The 3pπ level of NaH¹¹⁺ at R = 0.4 bohr

An electron in ℝ³ has H = −½Δ − 11/r_A − 1/r_B in atomic units, with A and B fixed 0.4 apart. In ξ = (r_A+r_B)/0.4 and η = (r_B−r_A)/0.4, 3pπ has axial angular momentum m = 1, one node in ξ and no node in η. We enclose the 3pπ eigenvalue E.

Bounds are rounded outwards (lower ones down, upper ones up). Gaps and percentages come from the printed numbers, unless stated otherwise.

At R = 0 the level is the 3p state of charge 12, at −8. At large R, 3pπ becomes A's n = 3 parabolic state with n₁ = 1, n₂ = 0, at −121/18.

With E = −(25/2)p², 2r_Ar_B(H−E) splits into
X = −∂(ξ²−1)∂ + 1/(ξ²−1) + p²(ξ²−1) − 4.8ξ on ξ > 1 and Y = −∂(1−η²)∂ + 1/(1−η²) + p²(1−η²) − 4η on |η| < 1.
Let α be X's second eigenvalue, and β Y's lowest. Both grow with p, and they cancel at the p of 3pπ. So any p and λ with α ≥ λ ≥ −β prove E ≥ −(25/2)p², and the reverse inequalities prove the reverse.

For a lower bound take p = 0.79 and λ = −1.7, and put ν = 4.8/2p = 240/79 and x = 1.58(ξ−1). Expand in Laguerre functions, f = √x e^(−x/2) Σ cₖLₖ⁽¹⁾(x), whose squared norms go as the binomials C(k+1,1). X is the diagonal 3.16(k+1) − ν(ν−1) − 4.8, plus D†D with D = x d/dx + x/2 − 161/79, minus 0.79/(x+3.16). D†D is a sum of squares that link neighbouring k. The last term is −1/4 plus more squares, since f²x/(x+3.16) is the minimum of (f−d)² + xd²/3.16 over a second series d with coefficients dₖ. Dropping the squares that reach k ≥ 3 can only lower X + 1.7. It leaves a diagonal tail ≥ 3.09 and this form, exact in the proof and rounded here:
−6.381c₀² − 6.443c₁² − 0.1839c₂² + (1.538c₀ + 2c₁)² + 2(0.5380c₁ + 3c₂)² + 0.25(c₀ − d₀)² + 0.5(c₁ − d₁)² + 0.75(c₂ − d₂)² + 0.1582(d₀ − d₁)² + 0.4747(d₁ − d₂)².
Gaussian elimination, here and below on the exact form, gives the pivots 0.408 (d₀), −3.92 (c₀), 1.07 (d₁), 0.741 (c₁), 0.927 (d₂), 4.38 (c₂). Each negative one counts an eigenvalue under λ, and with one negative pivot, α ≥ −1.7.

On series Σ (2l+1)uₗPₗ⁽¹⁾(η) of associated Legendre functions, Y − 1.7 has the form Σ C(l+1,2)[(2l+1)(l²+l−5.7)uₗ² + 4(l+2)(uₗ−uₗ₊₁)² + 0.6241(l+2)(l+3)(uₗ−uₗ₊₂)²/(2l+3)]. Dropping the squares that reach l ≥ 5 leaves a tail ≥ 24.3 and this symmetric 4×4 band matrix:
l | diagonal | to l+1 | to l+2 | pivot
1 | 2.398 | −12 | −1.498 | 2.40
2 | 69.85 | −48 | −5.349 | 9.80
3 | 434.1 | −120 | – | 119
4 | 1412 | – | – | 1219
With no negative pivot, β ≥ 1.7 and E ≥ −(25/2)(0.79)² ≥ −7.81.

For an upper bound keep every square, but set the coefficients with k ≥ 3 or l ≥ 5 to zero, which can only raise α and β. At p = 0.783, λ = −1.75 and ν = 800/261, X + 1.75 gives
−6.498c₀² − 6.732c₁² − 0.7017c₂² + (1.565c₀ + 2c₁)² + 2(0.5651c₁ + 3c₂)² + 3(−0.4349c₂)² + 0.25(c₀ − d₀)² + 0.5(c₁ − d₁)² + 0.75(c₂ − d₂)² + 0.1596(d₀ − d₁)² + 0.4789(d₁ − d₂)² + 0.9579d₂²,
with pivots 0.410 (d₀), −3.95 (c₀), 1.08 (d₁), 0.578 (c₁), 1.86 (d₂), −1.57 (c₂), so α < −1.75. Y − 1.75 gives Σ C(l+1,2)[(2l+1)(l²+l−5.75)uₗ² + 4(l+2)(uₗ−uₗ₊₁)² + 0.613089(l+2)(l+3)(uₗ−uₗ₊₂)²/(2l+3)], which is about −5.5 at (u₁, u₂, u₃, u₄) = (26, 5, 1, 0). So β < 1.75 and E < −7.66.

Keeping N Laguerre and L Legendre terms, and tuning p, gives these bounds on E. The spreads are the distances between the two bounds on α, and on β, at the true p.
N | L | α spread | β spread | lower | upper | gap/(−E) | time
0 | 0 | – | – | −16.8 | none | – | 10 ms
3 | 2 | 0.01 | 1 | −8.97 | −7.64 | 17% | 10 ms
3 | 4 | 0.01 | 0.003 | −7.720 | −7.708 | 0.16% | 10 ms
4 | 6 | 0.0009 | 4×10⁻⁷ | −7.71381 | −7.71296 | 0.011% | 10 ms
5 | 6 | 0.0001 | 4×10⁻⁷ | −7.71348 | −7.71335 | 0.0017% | 10 ms
6 | 6 | 2×10⁻⁵ | 4×10⁻⁷ | −7.713427 | −7.713404 | 0.00030% | 9 ms
8 | 6 | 1×10⁻⁶ | 4×10⁻⁷ | −7.7134164 | −7.7134148 | 2.1×10⁻⁵% | 10 ms
10 | 8 | 1×10⁻⁷ | 1×10⁻¹¹ | −7.713415431 | −7.713415340 | 1.2×10⁻⁶% | 10 ms
The first row, with no squares, solves 8p + 2.4/p − 5.76/p² = 7.05. With long cuts but one whole group of squares omitted, the bound is −11.5 without 4(1−η) (49% too low), −10.5 without D†D (36% too low), −8.18 without p²(1−η²) (6.0% too low) and −7.807 without the differences of the dₖ (1.2% too low).

Uncertified, the eigenfunctions of X and Y for 3pπ have ⟨ξ⟩ = 3.069, ⟨ξ²⟩ = 13.63, ⟨η⟩ = 0.352 and ⟨η²⟩ = 0.272. So ⟨1/r_A⟩ = 5(3.069 + 0.352)/(13.63 − 0.272) = 1.28, ⟨1/r_B⟩ = 5(3.069 − 0.352)/(13.63 − 0.272) = 1.02. Their unrounded values give ⟨−½Δ⟩ = 7.39 and, by the virial theorem, dE/dR = 0.81.

Changing B's charge at R = 0.4, cuts that reach a gap of 0.01% before rounding give:
Z_B | p | N | L | E
0 | 0.73 | 5 | 5 | [−6.7224, −6.7221]
0.25 | 0.75 | 5 | 5 | [−6.9653, −6.9650]
0.5 | 0.76 | 5 | 5 | [−7.2115, −7.2112]
0.75 | 0.77 | 5 | 5 | [−7.4609, −7.4606]
1 | 0.79 | 5 | 5 | [−7.7136, −7.7133]
1.25 | 0.80 | 5 | 5 | [−7.9695, −7.9692]
1.5 | 0.81 | 4 | 5 | [−8.2290, −8.2281]